Boundary terms in a cluster bound for the Hubbard model on a chain with triangles and four sites per cell at n = 1

Spin-½ electrons move on an infinite one-dimensional lattice with sites A, B, C and D in each cell. Each cell's bonds, with the far end's cell offset in brackets, are of three types:
  α: A–B, A–D
  β: B–D
  γ: C–D, B–C(1)
Coordination numbers are 2 for A and C, and 3 for B and D.

  H = −Σ_bonds t T_ij + Σ_sites U d_i,

with T_ij = Σ_σ (c†_iσ c_jσ + h.c.), n_i = n_i↑ + n_i↓ and d_i = n_i↑ n_i↓. Here t = 1 and U = 3. There is n = 1 electron per site, and e is the ground-state energy per site.

Take the cluster A0 B0 D0 A1 C1 D1, with sites numbered 1 to 6 in that order. Sites are named by position, so B1 is site B of cell 1. Which equalities between the means of equivalent operators raise its lower bound on e most, starting from equal weights?

Bounds are rounded outwards (lower ones down, upper ones up). Gaps and percentages come from the printed numbers.

Averaging a ground state over the lattice's symmetries keeps its energy and gives equivalent terms equal means. The equivalent sites are B ~ D. So if a cluster operator h has the same total coefficient, for each type of term, as one cell of H − μ Σ n_i, then 4e − 4μ = ⟨h⟩, which is at least the lowest level λ of h over all sectors of particle number and Sᶻ. Each bound has its own best μ, and a cluster's means refer to a mixture of the lowest states of h with the right density. The cluster has the bonds α 12 13 46, β 23, γ 25 56. Equal weights give
  h = −(2/3)(T_12 + T_13 + T_46) − (T_23 + T_25 + T_56) + 1.5(d_1 + d_4) + 2(d_2 + d_3 + d_6) + 3 d_5 − μ[0.5(n_1 + n_4) + (2/3)(n_2 + n_3 + n_6) + n_5],
and e ≥ −0.9095 at μ ≈ 1.39. The largest sector has 400 states. Some of the means that should agree are (uncertified)
  d_1 0.104, d_4 0.176;
  d_2 0.168, d_3 0.102, d_6 0.173;
  T_12 0.427, T_13 1.417, T_46 1.389;
  T_25 1.271, T_56 1.075;
  n_1 0.928, n_4 1.094;
  n_2 0.984, n_3 0.861, n_6 1.027.

Upper bounds come from trial states. Uncorrelated sites, filled at random so as to minimize just the on-site terms, have energy 0. A Hartree–Fock state in a doubled cell (local spins up to 0.30, hardly any net spin) gives e ≤ −0.6382. Matrix-product states of bond dimension 16, 40 and 100 give e ≤ −0.7591, −0.7606 and −0.7607. A gap is the distance from a lower bound to −0.7607, relative to the energy 0.7607 gained over the uncorrelated sites.

If operators F and G are equivalent in the lattice, a multiple of F − G may be added to h, and the best one forces ⟨F⟩ = ⟨G⟩. We write S_i for the spin at i, X_ij = Σ_σ (c†_iσ c_jσ + h.c.) n_i,−σ and Y_ij = Σ_σ (c†_iσ c_jσ + h.c.)(n_i,−σ − n_j,−σ)². For the five types of operator whose means disagree most, among simple ones on up to three orbitals, imposing just the most violated relation gives
  n_2 T_13 − n_3 T_12, with mean 1.247: e ≥ −0.8725;
  T_13 − T_12, with mean 0.990: e ≥ −0.8717;
  Y_13 − Y_12, with mean 0.984: e ≥ −0.8702;
  n_5 T_46 − n_5 T_12, with mean 0.951: e ≥ −0.8646;
  n_2 T_46 − n_6 T_12, with mean 0.903: e ≥ −0.8799.
Each step below makes such trials and keeps the best, reoptimizing all coefficients. An arrow is a translation, and ~ another symmetry.
step | F | G | their sites | ⟨F⟩, ⟨G⟩ before | both after | lower bound | its rise as a share of the starting gap
1 | n_5 T_46 | n_5 T_12 | C1 A1 D1 ~ C1 A0 B0 | 1.542, 0.591 | 1.108 | −0.8646 | 30%
2 | n_4 n_6 | n_1 n_3 | A1 D1 → A0 D0 | 1.087, 0.491 | 0.916 | −0.8533 | 7.6%
3 | Y_56 | Y_25 | C1 D1 ~ B0 C1 | 1.131, 0.687 | 0.895 | −0.8464 | 4.6%
4 | n_5 S_1·S_2 | n_5 S_4·S_6 | C1 A0 B0 ~ C1 A1 D1 | −0.138, −0.364 | −0.241 | −0.8336 | 8.6%
5 | T_46 | T_13 | A1 D1 → A0 D0 | 1.081, 0.876 | 1.002 | −0.8309 | 1.8%
6 | Y_46 | Y_12 | A1 D1 ~ A0 B0 | 0.799, 0.684 | 0.745 | −0.8272 | 2.5%
7 | X_31 | X_21 | D0 A0 ~ B0 A0 | 0.574, 0.470 | 0.506 | −0.8246 | 1.7%
8 | X_45 | X_15 | A1 C1 ~ A0 C1 | 0.021, −0.075 | −0.033 | −0.8227 | 1.3%
9 | n_3 d_2 | n_2 d_3 | D0 B0 ~ B0 D0 | 0.129, 0.070 | 0.097 | −0.8153 | 5.0%
10 | X_13 | X_46 | A0 D0 → A1 D1 | 0.479, 0.415 | 0.464 | −0.8147 | 0.4%
11 | n_2 n_4 n_6 | n_1 n_2 n_6 | B0 A1 D1 ~ A0 B0 D1 | 0.778, 0.703 | 0.757 | −0.8114 | 2.2%
12 | n_2 T_16 | n_6 T_24 | B0 A0 D1 ~ D1 B0 A1 | −0.307, −0.431 | −0.407 | −0.8107 | 0.5%
13 | n_3 | n_2 | D0 ~ B0 | 0.988, 0.941 | 0.966 | −0.8093 | 0.9%
14 | X_31 | X_64 | D0 A0 → D1 A1 | 0.469, 0.410 | 0.478 | −0.8082 | 0.7%
15 | X_12 | X_46 | A0 B0 ~ A1 D1 | 0.497, 0.439 | 0.466 | −0.8070 | 0.8%

At step 4 the largest mismatch, 0.288 between n_1 T_45 and n_4 T_15, would have gained 0.0056, against 0.0128 for the one kept. Steps 1, 2, 3, 4, 6, 7, 8, 9, 10, 11, 12, 14 and 15 bring in operators that h did not contain. Rounded to three decimals, the final certificate, at μ = 1.959, adds to h
  0.017(n_5 T_46 − n_5 T_12) + 0.458(n_4 n_6 − n_1 n_3) + 0.155(Y_56 − Y_25) + 0.32(n_5 S_1·S_2 − n_5 S_4·S_6) + 0.328(T_46 − T_13) + 0.339(Y_46 − Y_12) + 0.081(X_31 − X_21) + 0.184(X_45 − X_15) + 0.962(n_3 d_2 − n_2 d_3) + 0.19(X_13 − X_46) + 0.276(n_2 n_4 n_6 − n_1 n_2 n_6) + 0.048(n_2 T_16 − n_6 T_24) + 0.335(n_3 − n_2) + 0.225(X_31 − X_64) + 0.155(X_12 − X_46).
With 0, 1, 2, … electrons the lowest levels are about 0.00, −3.50, −6.79, −9.01, −10.62, −11.064, −11.064, −11.062, −11.064, −10.79, −9.46, −7.07, −3.67. The proved minimum gives e ≥ [−11.0644 + 1.959 × 4]/4 = −0.8071. A separate certificate, not shown, has less rounded coefficients, and its own minimum over all particle numbers gives −0.8070.

Optimizing the weights of H's terms imposes 9 relations and gives −0.7996. Whole families, with P_ij = c†_i↑ c†_i↓ c_j↓ c_j↑ + h.c., S_ij = ½ c†_i σ c_j + h.c. (σ being the Pauli matrices) and R_kij = c†_k↑ c†_k↓ (c_i↓ c_j↑ + c_j↓ c_i↑) + h.c., add to that:
family | more relations | lower bound | share of that gap closed
+ S_k·S_ij | 15 | −0.7957 | 10%
+ n_i d_j | 13 | −0.7964 | 8.2%
+ X_ij | 13 | −0.7966 | 7.7%
+ d_k S_i·S_j | 15 | −0.7967 | 7.5%
+ n_i n_j | 5 | −0.7975 | 5.4%
+ d_k T_ij | 15 | −0.7979 | 4.4%
+ n_k S_i·S_j | 15 | −0.7979 | 4.4%
+ n_k T_ij | 15 | −0.7980 | 4.1%
+ S_i·S_j | 5 | −0.7982 | 3.6%
+ d_i d_j | 5 | −0.7985 | 2.8%
+ n_k n_i n_j | 4 | −0.7986 | 2.6%
+ Y_ij | 5 | −0.7988 | 2.1%
+ R_kij | 15 | −0.7988 | 2.1%
+ P_ij | 5 | −0.7989 | 1.8%
+ T_ij | 2 | −0.7993 | 0.8%
+ the families on up to two orbitals together | 53 | −0.7938 | 15%
The first eight families' largest mismatches at the optimized weights are S_3·S_12 −0.120 against S_2·S_13 −0.164; n_4 d_6 0.095 against n_1 d_3 0.076; X_15 −0.071 against X_45 −0.119; d_5 S_1·S_2 −0.053 against d_5 S_4·S_6 −0.067; n_4 n_6 0.840 against n_1 n_3 0.808; d_2 T_13 0.074 against d_3 T_12 0.057; n_5 S_1·S_2 −0.238 against n_5 S_4·S_6 −0.309; n_5 T_24 −0.395 against n_5 T_16 −0.477.
The last row took 5 s from a warm start, and the 15 chosen relations reach 89% of its gain over their starting point.

The gap 0.0331 of the best bound splits among the terms of H by the difference of their uncertified means:
term | coefficient per site | mean in the bound | in the best trial state | part of the gap
d_i on A | 0.75 | 0.1128 | 0.1321 | 0.014
d_i on B and D | 1.5 | 0.1450 | 0.1457 | 0.001
d_i on C | 0.75 | 0.2206 | 0.2312 | 0.008
T_ij on α bonds | −0.5 | 1.0088 | 1.0170 | −0.004
T_ij on β bonds | −0.25 | 0.6689 | 0.6850 | −0.004
T_ij on γ bonds | −0.5 | 1.1795 | 1.1441 | 0.018

Result: −0.7938 ≤ e ≤ −0.7607, a gap of 4.4%. The lower bound comes from adding the families on up to two orbitals together, by a separate certificate that is not shown. The best mean-field energy found, −0.6382, is too high by 0.1225 to 0.1556.